Free energy of the attractive lattice gas on the Lieb lattice

The infinite Lieb lattice has sites A, B and C in each cell (x,y). The bonds are A–B, A–B(−1,0), A–C, A–C(0,−1) and their translates, where a bare letter means cell 0. Each site holds n = 0 or 1 particles. The Boltzmann weight has a factor 4^(nᵢnⱼ) for each bond and (1/4)^nᵢ for each site. Z sums these weights on a box of N sites with free boundaries. Bound p = lim (ln Z)/N, which is −βf per site.

Bounds are rounded outwards (lower ones down, upper ones up). Gaps and percentages come from the printed numbers.

Give the states 0, 1 independent probabilities (1/18, 17/18) on A; (2/9, 7/9) on B and C. By Gibbs–Bogoliubov, p is at least any state's entropy plus its mean log weight, here 0.4247 + 0.9794 ln 4 + (5/6) ln(1/4), so p ≥ 0.6271.

Order the sites by y, then x, then letter, and write the weight as a product of one factor W per site, which depends on that site and on a few earlier ones, its shield. Summing over the last site turns its W into a number R(shield), and so on backwards, so each site multiplies Z by between min R and max R. Moving a positive factor from some sites in one W to their translates in another leaves p unchanged, and can make R more even. Each site is numbered 0, and its shield 1, 2, … is the first k of its list, but always includes those before the semicolon, with which it interacts.
A: B(−1,0), C(0,−1); C(1,−1), C(−1,0), C(2,−1), C(−2,0), C(3,−1), C(−3,0), C(4,−1), C(−4,0)
B: A; C(1,−1), C(2,−1), C(3,−1), C(−1,0), C(4,−1), C(−2,0), C(5,−1), C(−3,0), C(6,−1)
C: A; C(−1,0), C(−2,0), B, C(1,−1), C(2,−1), C(−3,0), C(3,−1), C(−4,0), C(4,−1)

With nothing moved, only the sites that interact with site 0 matter.
A: W = 4^(−n₀ + n₀n₁ + n₀n₂), so R(00) = 1 + 1/4 = 5/4, R(01) = R(10) = 2, R(11) = 1 + 4 = 5.
B: W = 4^(−n₀ + n₀n₁), so R(0) = 1 + 1/4 = 5/4, R(1) = 2.
C: W = 4^(−n₀ + n₀n₁), so R(0) = 1 + 1/4 = 5/4, R(1) = 2.
Hence 5/4 × 5/4 × 5/4 ≤ e^(3p) ≤ 5 × 2 × 2, and 0.223 ≤ p ≤ 0.999.

At k = 1, move factors from 1 of A to 0 of B; 2 of A to 0 of C; 1 of B to 0 of A and 1 of C to 0 of A.
A: W = 4^(−n₀ + n₀n₁ + n₀n₂) · (11/34)^(n₁ + n₂) · (30/13)^(2n₀), so R(00) = 1 + 1.331 = 2.331, R(01) = R(10) = 0.3235 + 1.7229 ≈ 2.046, R(11) = 0.1047 + 2.2297 ≈ 2.334.
B: W = 4^(−n₀ + n₀n₁) · (34/11)^n₀ · (13/30)^n₁, and R = 1 + 17/22 = 39/22 always.
C: W = 4^(−n₀ + n₀n₁) · (34/11)^n₀ · (13/30)^n₁, and R = 1 + 17/22 = 39/22 always.
Hence, rounding outwards, 2.046 × 39/22 × 39/22 ≤ e^(3p) ≤ 2.335 × 39/22 × 39/22, and 0.620 ≤ p ≤ 0.665.

At k = 2, move factors from 1 of A to 0 of B; 2 of A to 0 of C; 1 of B to 0 of A; 2 of B to 0 of C; 1 of C to 0 of A and 1,2 of A to 0,2 of B.
A: W = 4^(−n₀ + n₀n₁ + n₀n₂) · (18/49)^(n₁ + n₂) · (30/13)^n₀ · (79/34)^n₀ · (27/35)^(n₁n₂), so R(00) = 1 + 1.340 = 2.340, R(01) = R(10) = 0.367 + 1.970 = 2.337, R(11) = 0.104 + 2.233 = 2.337.
B: W = 4^(−n₀ + n₀n₁) · (49/18)^n₀ · (13/30)^n₁ · (71/83)^n₂ · (35/27)^(n₀n₂), so R(00) = 1 + 0.681 = 1.681, R(01) = 0.855 + 0.755 = 1.610, R(10) = 0.433 + 1.180 = 1.613, R(11) = 0.371 + 1.308 = 1.679.
C: W = 4^(−n₀ + n₀n₁) · (49/18)^n₀ · (83/71)^n₀ · (34/79)^n₁, so R(00) = R(01) = 1 + 0.796 = 1.796, R(10) = R(11) = 0.430 + 1.370 = 1.800.
Hence, rounding outwards, 2.336 × 1.610 × 1.795 ≤ e^(3p) ≤ 2.341 × 1.681 × 1.800, and 0.636 ≤ p ≤ 0.653.

Next, arbitrary moved factors are optimized for each side separately, the lower one by a local search. The upper bound is then the Markov entropy decomposition, which replaces the entropy per site by that of a site given its shield. Gaps are relative to Δ = p − 0.4621, the gain over uniformly random states, which is 0.185 at the midpoint of the best bounds.
k | shield states | p ≥ | p ≤ | gap/Δ | time
1 | 8 | 0.641 | 0.665 | 13% | 0.2 s
2 | 12 | 0.6463 | 0.6496 | 1.8% | 0.2 s
3 | 24 | 0.64705 | 0.64738 | 0.18% | 0.2 s
4 | 48 | 0.64708 | 0.64730 | 0.12% | 0.3 s
6 | 192 | 0.6471355 | 0.6471438 | 0.0045% | 0.5 s
8 | 768 | 0.64713754 | 0.64713796 | 0.00023% | 2 s
10 | 3,072 | 0.647137644 | 0.647137666 | 1.2×10⁻⁵% | 32 s

Adding C(1,−1) for A, C(2,−1) for B and C(−2,0) for C at k = 3 divides the gap by 10, while adding C(−1,0) for A, C(3,−1) for B and B for C at k = 4 removes 33% of it. The Bethe approximation, 0.6471353, lies 0.0013% of Δ below the best lower bound. At k = 6, the upper bound is 0.999 with nothing moved, 0.6642 with one-site factors, 0.647387 with pairs, 0.6471467 with triples and 0.6471438 with four-site factors, as with all factors.

The local distribution that attains the k = 10 upper bound has, uncertified, ⟨nᵢnⱼ⟩ = 0.679 and ⟨nᵢ⟩ = 0.782, against 0.735 and 0.833 in the product state. With the weight (1/4)^(nᵢ) changed to w^(nᵢ), w = 125/501 gives p ≤ 0.645575239 and w = 501/2000 gives p ≤ 0.648701381. As p is convex in ln w, with slope ⟨nᵢ⟩, chords to p ≥ 0.647137644 prove 0.78198 ≤ ⟨nᵢ⟩ ≤ 0.78266, averaged over sites.